Frustrating spins 1/2 on a ring of 8

All 8 sites have spin s = 1/2. H = Σ J Sᵢ·Sⱼ over 8 bonds:
J = 4 on 1–8, 3–4, 4–5, 6–7
J = −1 on 1–2, 2–3, 5–6
J = x on 7–8
As x rises from 0, bound the first point x* at which the ground state's total spin changes.

Bounds are rounded outwards (lower ones down, upper ones up), and the intercepts and slopes of the states' lines are rounded up.

Write H = A + xB. For x ≤ 0, Lieb–Mattis applies to the sublattices {1,2,3,5,6} and {4,7,8}, of spins 5×1/2 = 5/2 and 3×1/2 = 3/2, so S = 1. Let E be the lowest energy with S = 1, and F that of the other 4 sectors. Certified diagonalization (<0.1 s) gives, at x = 0:
S | multiplets | energy ≥ | slope ⟨B⟩ ≤
0 | 14 | −9.635 | −0.007
1 | 28 | −10.248 | 0.003
2 | 20 | −6.458 | −0.003
3 | 7 | −2.610 | 0.250
4 | 1 | 3.249 | 0.251

Split B into solvable pieces:
  S₇·S₈ ≥ −(1/2)×(1/2 + 1) = −0.75
So B ≥ −0.75. By Weyl, F ≥ −9.635 − 0.75x while E's state at x = 0 gives E ≤ −10.247 + 0.003x, so x* ≥ 0.612/0.753 ≥ 0.812.

E and F are concave, so they lie above their chords and below their states' lines ⟨A⟩ + x⟨B⟩. The spin holds while one of E's lines is under F's chords, and has changed once one of F's lines is under E's chords.
x = 2: E ≥ −10.351 with line −10.128 − 0.11x, and F ≥ −9.761 (S = 0) with line −9.51 − 0.125x.
  [0, 2] is safe: at worst, where two of E's lines meet at 0.119/0.113, −10.243 < −9.702.

So S = 1 for every x up to 2, and x* is larger, if it exists. Classical spins start to cant near 0.250. Further diagonalization finds a ground state with S = 1 at x = 3, 5 and 10.